Casimir inequalities for the spin-5/2 Heisenberg sawtooth chain

Each cell n ∈ ℤ has spins aₙ and bₙ of length 5/2 (ħ = 1), and

H = Σₙ [4 (aₙ·bₙ + bₙ·aₙ₊₁) + 3 aₙ·aₙ₊₁].

Bound the ground-state energy per cell, e, in exact rationals by adding angular momenta.

Bounds and percentage ranges are rounded outwards (lower ends down, upper ends up), but a fraction's decimal after ≈ is rounded to the nearest. The gap and percentages come from the printed bounds.

Averaged over n, let x = ⟨aₙ·bₙ + bₙ·aₙ₊₁⟩/2 and y = ⟨aₙ·aₙ₊₁⟩, so that e = 8x + 3y. A block here is two groups of spins, with one coupling inside each and one between them. The pairs in a group of total length A add up to [A(A + 1) − Σs(s + 1)]/2, and groups of lengths A ≥ B have a scalar product in [−B(A + 1), AB]. A block's lowest level, averaged over its images under the lattice's symmetries, is a linear inequality on the means, and a linear program combines these.

Single bonds give x ≥ −35/4 and y ≥ −35/4, so e ≥ −70 − 105/4 = −385/4 = −96.25.

Blocks of three spins:
- (a₁ + b₁ + a₂)² ≥ 3/4 (spin ½ or more) puts its three pairs' sum at or above (3/4 − 3×35/4)/2, so 2x + y ≥ −51/4 (the last optimum had −105/4).
- With a₁ + a₂ of length 0, 1, 2, 3, 4 or 5, 8 b₁·(a₁ + a₂) + 5 a₁·a₂ is at least −175/4, −267/4, −339/4, −375/4, −375/4 or −355/4, so 16x + 5y ≥ −375/4 (was −735/4).
Then e = (4/3)(2x + y) + (1/3)(16x + 5y) ≥ −17 − 125/4 = −193/4 = −48.25. An optimal point is x = −5, y = −11/4. Such blocks of four, five or six gain nothing in x and y alone.

Bring in the uncoupled p = ⟨bₙ·bₙ₊₁⟩, q = ⟨aₙ·bₙ₊₁ + bₙ·aₙ₊₂⟩/2 and r = ⟨aₙ·aₙ₊₂⟩, which must cancel in the end:
- Of the 11 choices of length for a₁ + b₁ + b₂ + a₃, 2 a₂·(a₁ + b₁ + b₂ + a₃) + a₁·b₁ + a₁·b₂ + a₁·a₃ + b₁·b₂ + b₁·a₃ + b₂·a₃ is least at 4 and 5, the first giving −25 − 15/2 = −65/2, so 6x + 4y + p + 2q + r ≥ −65/2.
- Of the 36 choices of length for a₁ + b₁ and b₂ + a₃, −3 (a₁ + b₁)·(b₂ + a₃) + 2 a₁·b₁ + 3 b₂·a₃ is least at (0, 0), (5, 4) and (5, 5), the first giving 0 − 35/2 − 105/4 = −175/4, so 5x − 3p − 6q − 3r ≥ −175/4.
Then e = (27/77)(16x + 5y) + (24/77)(6x + 4y + p + 2q + r) + (8/77)(5x − 3p − 6q − 3r) ≥ −10125/308 − 780/77 − 50/11 = −14645/308 ≈ −47.5487. An optimal point is x = −1675/308, y = −415/308, p = −5/924, q = 695/132, r = −4625/924.

All two-group blocks of up to six among seven consecutive spins (ordered a₁, b₁, a₂, …), with 9 unknowns, give e ≥ −47.5415 from 9 inequalities, a separate certificate that is not printed. The uncoupled p, q and r were picked with hindsight, by trying subsets of the means in this program's certificate.

From above, take products of blocks in which two groups at full length are coupled to their least total spin. The projection theorem gives the moments, and a bond between blocks has their product. Periods of 1, 2, 3 and 4 cells were searched.
- Single spins, repeated every cell: point a₁ up and b₁ down. Then x = −25/4 and y = 25/4, so e ≤ −125/4 = −31.25.
- Pairs, repeated every cell: couple a₁ with b₁ to a singlet, so that ⟨a₁·b₁⟩ = −35/4. Then x = (−35/4 + 0)/2 = −35/8 and y = 0, so e ≤ −35.
- Up to five spins, repeated every three cells: couple a₁ + a₂ (spin 5) with b₁ to total spin 5/2, pointing up, so that, for example, ⟨a₁·b₁⟩ = −15/2, ⟨aᶻ₁⟩ = 15/7 and ⟨bᶻ₁⟩ = −25/14; likewise b₂ + b₃ with a₃, pointing down. Then x = (−4×15/2 − 2×225/49)/6 = −320/49 and y = (25/4 + 2×375/98)/3 = 2725/588, so e ≤ −7515/196 ≈ −38.3418.

Numerically, locally translation-invariant density matrices on 5 spins certify e ≥ −44.656 (3 s for the best cluster tried), and a matrix-product state of bond dimension 32 certifies e ≤ −43.987 (3 s). The gap between the rational bounds −47.5415 (from all two-group blocks) and −7515/196 is 9.20, about 21% of |e| ≈ 43.987. By the numerical bounds, the rational lower bound's own error is 31 to 39% of that gap.

The matrix-product state has x = −5.6225, y = 0.3308, p = 3.7082, q = −1.1277 and r = 1.3888 (uncertified). Its excess over −14645/308 is the sum of each inequality's slack times its multiplier:

inequality | slack | multiplier | product
16x + 5y ≥ −375/4 | 5.4440 | 27/77 | 1.9089
6x + 4y + p + 2q + r ≥ −65/2 | 2.9298 | 24/77 | 0.9132
5x − 3p − 6q − 3r ≥ −175/4 | 7.1127 | 8/77 | 0.7390

These products, from the rounded means, add up to 3.5611.

With coupling J on the y bonds, e = 8x + Jy. Keep to coupled pairs. Other blocks then matter too:
- b₁·(a₁ + a₂) ≥ −5/2×(5 + 1), so x ≥ −15/2.
- With a₁ + a₂ of length 0, 1, 2, 3, 4 or 5, 2 b₁·(a₁ + a₂) + a₁·a₂ is at least −35/4, −59/4, −79/4, −91/4, −95/4 or −95/4, so 4x + y ≥ −95/4.
- With a₁ + a₂ of length 0, 1, 2, 3, 4 or 5, 4 b₁·(a₁ + a₂) + 7 a₁·a₂ is at least −245/4, −273/4, −273/4, −237/4, −165/4 or −65/4, so 8x + 7y ≥ −273/4.
- a₂·(a₁ + a₃) ≥ −5/2×(5 + 1), so y ≥ −15/2.

J | optimal x, y | e ≥
0 to 2 | −15/2, 25/4 | −60 + (25/4)J
2 to 5/2 | −25/4, 5/4 | −50 + (5/4)J
5/2 to 4 | −5, −11/4 | −40 − (11/4)J
4 to 7 | −7/2, −23/4 | −28 − (23/4)J
7 to 16 | −63/32, −15/2 | −63/4 − (15/2)J